Exactly solvable pieces for the spin-3/2 Heisenberg model on the stacked triangular lattice, J = (1/2, 1)

Spins 3/2 sit on the infinite stacked triangular lattice (identical layers directly above each other). Its 3D cell has one site (A), and A(1,0,0) is A shifted by (1,0,0) cells. Each cell's four bonds form two symmetry classes:
class 1, J₁ = 1/2: A–A(1,0,0), A–A(0,1,0), A–A(1,−1,0) (in a layer, making sheets)
class 2, J₂ = 1: A–A(0,0,1) (between layers, making chains)
H = Σ J Sᵢ·Sⱼ counts each bond once, with ħ = 1. Bound the ground-state energy per site, e.

Decimal bounds are rounded outwards (lower ones down, upper ones up). Gaps and percentages come from the printed numbers.

Let cₖ be the mean of ⟨S·S⟩ over class k. The classes have 3 and 1 bonds per site, so e = (3/2)c₁ + c₂. An operator inequality on a small piece, averaged over its symmetry copies, constrains c₁ and c₂ in any state. Minimizing e under such constraints gives a lower bound. A piece's sites are numbered as listed, and a sum of spins shares its letter with its quantum number.

Single bonds allow −15/4 ≤ c₁, c₂ ≤ 9/4, so e ≥ −75/8, with the optimum c = (−15/4, −15/4).

Stars.
(a) On the four-arm star {A, A(1,0,0), A(−1,0,0), A(0,0,1), A(0,0,−1)}, K = S₂+S₃+S₄+S₅ and T = S₁+K give S₁·K = (1/2)T(T+1) − (1/2)K(K+1) − 15/8, with minimum −21/2 at (K, T) = (6, 9/2) (next −9 at (5, 7/2), then −15/2 at (4, 5/2)). Its bonds 1–2, 1–3 (class 1) and 1–4, 1–5 (class 2) give 2c₁ + 2c₂ ≥ −21/2, which the last optimum's −15 violates.
(b) On the eight-arm star {A, A(1,0,0), A(−1,0,0), A(0,1,0), A(0,−1,0), A(0,0,1), A(0,0,−1), A(1,−1,0), A(−1,1,0)}, K = S₂+…+S₉ and T = S₁+K give S₁·K = (1/2)T(T+1) − (1/2)K(K+1) − 15/8, with minimum −39/2 at (K, T) = (12, 21/2) (next −18 at (11, 19/2), then −33/2 at (10, 17/2)). Its bonds 1–2, 1–3, 1–4, 1–5, 1–8, 1–9 (class 1) and 1–6, 1–7 (class 2) give 6c₁ + 2c₂ ≥ −39/2, which the last optimum's −30 violates.
By (a) and (b), e = (3/8)(2c₁ + 2c₂) + (1/8)(6c₁ + 2c₂) ≥ −63/16 − 39/16 = −51/8, now at c = (−9/4, −3).

Simplices.
(c) On the triangle {A, A(1,0,0), A(0,1,0)}, T = S₁+S₂+S₃ gives S₁·S₂ + S₁·S₃ + S₂·S₃ = (1/2)T(T+1) − 45/8, with minimum −21/4 at T = 1/2 (next −15/4 at 3/2, then −5/4 at 5/2). Its three bonds of class 1 give 3c₁ ≥ −21/4, which the last optimum's −27/4 violates.
The new optimum also rests on a piece of an earlier kind.
(d) On the two-arm star {A, A(0,0,1), A(0,0,−1)}, K = S₂+S₃ and T = S₁+K give S₁·K = (1/2)T(T+1) − (1/2)K(K+1) − 15/8, with minimum −6 at (K, T) = (3, 3/2) (next −9/2 at (2, 1/2), then −7/2 at (3, 5/2)). Its two bonds of class 2 give 2c₂ ≥ −6, which the last optimum's −6 just meets.
By (d) and (c), e = (1/2)(2c₂) + (1/2)(3c₁) ≥ −3 − 21/8 = −45/8, now at c = (−7/4, −3).

Complete multipartite pieces gain nothing, as c = (−7/4, −3) still satisfies both inequalities kept for these pieces: 4c₁ ≥ −12, from equal weights on the square {A, A(1,0,0), A(0,1,0), A(1,−1,0)} (opposite corners first); and 2c₁ + 2c₂ ≥ −12, from equal weights on the square {A, A(1,0,1), A(1,0,0), A(0,0,1)} (opposite corners first).

Pieces with weighted inner bonds.
(e) On the 5-site piece {A, A(0,0,1), A(0,0,−1), A(1,0,0), A(0,1,0)}, K = S₄+S₅, L = S₂+S₃+K and T = S₁+L give 4S₁·L + 3S₄·S₅ = 2T(T+1) − 2L(L+1) + (3/2)K(K+1) − 75/4, with minimum −153/4 at (K, L, T) = (1, 4, 5/2) and (2, 5, 7/2) (next −141/4 at (0, 3, 3/2) and (3, 6, 9/2)). Its bonds 1–4, 1–5, 4–5 (class 1) and 1–2, 1–3 (class 2), counted with their weights, give 11c₁ + 8c₂ ≥ −153/4, which the last optimum's −173/4 violates.
(f) On the 9-site piece {A, A(0,0,1), A(0,0,−1), A(1,0,0), A(0,1,0), A(−1,0,0), A(−1,1,0), A(0,−1,0), A(1,−1,0)}, K = S₄+S₅, L = S₆+S₇, M = S₈+S₉, N = S₂+S₃+K+L+M and T = S₁+N give 4S₁·N + 3S₈·S₉ + 3S₆·S₇ + 3S₄·S₅ = 2T(T+1) − 2N(N+1) + (3/2)M(M+1) + (3/2)L(L+1) + (3/2)K(K+1) − 165/4, with minimum −267/4 at (K, L, M, N, T) = (1, 1, 1, 6, 9/2), (1, 1, 2, 7, 11/2), (1, 2, 2, 8, 13/2) and (2, 2, 2, 9, 15/2) (next −255/4), up to swapping like groups of sites. Its nine class-1 and two class-2 bonds, counted with their weights, give 33c₁ + 8c₂ ≥ −267/4, which the last optimum's −327/4 violates.
By (e) and (f), e = (21/176)(11c₁ + 8c₂) + (1/176)(33c₁ + 8c₂) ≥ −3213/704 − 267/704 = −435/88, now at c = (−57/44, −3).

Trial states give upper bounds.
Point the spins in a plane, and turn them by 120°, 240° and 180° per cell along the three axes. Then c₁ = (9/4)cos 120° and c₂ = (9/4)cos 180°, so e ≤ −63/16 = −3.9375.
Put A up, reversing with each step along the second or third axis. Then 2 of 3 and 1 of 1 bonds are antiparallel, so c = (−3/4, −9/4) and e ≤ −27/8 = −3.375.
On each antiparallel bond, with i up and j down, now apply exp(−2iθ SˣᵢSʸⱼ), and write s = sin θ, u = cos θ. These gates commute, and a partner of spin S shortens a site's mean spin by u^(2S). Summing 2S over a site's partners gives m = 18. With g = uᵐ⁻¹, a gated bond's ⟨S·S⟩ is multiplied by gᵢgⱼ + s(gᵢ + gⱼ), and any other's by u^(2S) for each partner that its ends don't share:
  c₁ = (3/4)u²⁴ − (3/2)u³⁴ − 3su¹⁷
  c₂ = −(9/4)u³⁴ − (9/2)su¹⁷
At s = 0.07, c ≈ (−0.87417, −2.37186) and e ≤ −3.6831.

Each row keeps the pieces above it, except in the last column. Gaps run from the exact fractions above to the −63/16 of the coplanar state, relative to its magnitude.
pieces added | inequalities kept for these pieces (the strongest for each left side) | e ≥ | gap | e ≥ from these and single bonds
single bonds | 4 | −9.3750 | 138% | −9.3750
stars | 6 | −6.3750 | 62% | −6.3750
simplices | 1 | −5.6250 | 43% | −6.3750
complete multipartite pieces | 2 | −5.6250 | 43% | −7.5000
pieces with weighted inner bonds | 27 | −4.9432 | 26% | −4.9432
The last column also rests on:
  for simplices, e = c₂ + (1/2)(3c₁) ≥ −15/4 − 21/8 = −51/8
  for complete multipartite pieces, e = (1/8)(4c₁) + (1/2)(2c₁ + 2c₂) ≥ −3/2 − 6 = −15/2
Of the inequalities kept in all rows together, 28 aren't printed above, as no bound in the table needs them.

So −4.9432 ≤ e ≤ −3.9375. The coplanar state, with c = (−9/8, −9/4), leaves slack 63/8 in (e) and 93/8 in (f). Multiplied by 21/176 and 1/176, that is 93% and 7% of the gap of 177/176. With e ≤ −63/16, single bonds and the lettered inequalities force −1.679 ≤ c₁ ≤ −0.625; −3.000 ≤ c₂ ≤ −1.419.

Varying J₁ alone also uses:
  33c₁ ≥ −195/4, from weights 4 (1–2, 1–3, 1–4, 1–5, 1–6, 1–7) and 3 (2–3, 4–5, 6–7) on the three-triangle windmill {A, A(1,0,0), A(0,1,0), A(−1,0,0), A(−1,1,0), A(0,−1,0), A(1,−1,0)}
The bound is then a broken line:
J₁ | optimal c | e ≥
0 to 11/8 | (−57/44, −3) | −3 − (171/44)J₁
11/8 to 2 | (−65/44, −9/4) | −9/4 − (195/44)J₁